Laser alignment of 2-vinylpyrazine at 10 GW/cm²

Treat 2-vinylpyrazine (SMILES C=Cc1cnccn1), with the dihedral N–C–C–C near 0°, as a rigid rotor with polarizabilities 19.32, 12.93 and 7.21 Å³ along its principal axes of inertia a, b and c (B3LYP/def2-SVPD), in a linearly polarized, nonresonant laser. With no angular momentum about the polarization, a state is a function of the polarization's direction n = (x, y, z) in that frame. In GHz, with L = −i n×∇ on the unit sphere, rounded rotational constants, a coupling of 0.3163 per Å³·GW/cm² and an isotropic shift dropped,

H = 5.5 L_x² + 1.63 L_y² + 1.26 L_z² − 38.3x² − 18.1y².

Ignoring nuclear spin, bound the ground level E, the distance δ to the lowest level that is odd under n → −n, and the alignment ⟨x²⟩. All claims are about this model, not about experiment.

Bounds, including derived ones, are rounded outwards (lower ones down, upper ones up). Percentages come from the printed numbers.

Write X = x², Y = y² and Z = z², so that X + Y + Z = 1. Since ‖(iL_x − w·yz)ψ‖² ≥ 0, L_x² ≥ w(Z − Y) − w²YZ for any real w, and cyclically for the other axes. The choices w = (−0.59, 4.14, −3.56) give

5.5 L_x² ≥ −3.245(Z − Y) − 1.91455YZ,
1.63 L_y² ≥ 6.7482(X − Z) − 27.937548ZX,
1.26 L_z² ≥ −4.4856(Y − X) − 15.968736XY,

so H ≥ U ≈ −27.066X − 19.341Y − 9.993Z − 1.915YZ − 27.938ZX − 15.969XY. A quadratic on a triangle is lowest at a corner, or at a stationary point of an edge or of the inside. The corners give −27.066, −19.341 and −9.993, and the stationary points −28.122 at (0.806, 0, 0.194), −28.130 at (0.742, 0.258, 0) and −28.131 at (0.754, 0.206, 0.04). Hence E ≥ −28.14, where the potential alone gives −38.3.

The table shows what each square is worth, with the other w's optimized again. If the w's add to zero, U is the local energy of the exponential of a quadratic form, as in Barta's method. Slack is the distance to the best upper bound below, −26.94529064, relative to the zero-point energy 11.4.

choice | bound | slack
all three free | −28.14 | 10%
sum zero: (−0.59, 4.1, −3.51) | −28.14 | 10%
without 5.5 L_x² | −28.24 | 11%
without 1.63 L_y² | −32.08 | 45%
without 1.26 L_z² | −30.41 | 30%

Here the third free parameter gains almost nothing over Barta's form.

From above, |x|³ has ⟨x²⟩ = 7/9 and energy 2.89·9/5 − 38.3·7/9 − 18.1/9, so E ≤ −26.59, too high by 3.1% of the zero-point energy. To converge, keep the spherical harmonics of one parity up to degree J (Ritz's upper bound), and among the rest replace the potential by −38.3. That lowers H and leaves only degree J + 2 coupled, while higher degrees lie above 1.26(J + 4)(J + 5) − 38.3.

J (even, odd) | E | odd level | δ | time
0, 1 | [−35, −18] | [−30.2, −23.7] | [−13, 12] | 9 ms
2, 3 | [−27.6, −26.1] | [−26.93, −26.68] | [−0.9, 1.0] | 10 ms
4, 5 | [−26.953, −26.922] | [−26.8482, −26.8451] | [0.073, 0.108] | 10 ms
6, 7 | [−26.94533, −26.94509] | [−26.847643, −26.847627] | [0.09744, 0.09771] | 20 ms
8, 9 | [−26.94529138, −26.94529064] | [−26.847640470, −26.847640435] | [0.0976501, 0.0976510] | 30 ms

This passes the three squares at J = 2. Without the laser δ would be 2.89, so it is now 0.034 of that. E is concave in the coefficient 38.3 of −x², with slope −⟨x²⟩. It is at least −26.63945 at 37.9 and −27.25195 at 38.7, and at most −26.94529 midway. So (−26.63945 + 26.94529)/0.4 ≤ ⟨x²⟩ ≤ (−26.94529 + 27.25195)/0.4, and the a axis of 2-vinylpyrazine has 0.7646 ≤ ⟨x²⟩ ≤ 0.7667. The last Ritz state has means (0.766, 0.125, 0.109) for (X, Y, Z), uncertified.

Gaps and ratios use the printed bounds unless stated. Intermediate decimals and uncertified values are each rounded from full precision.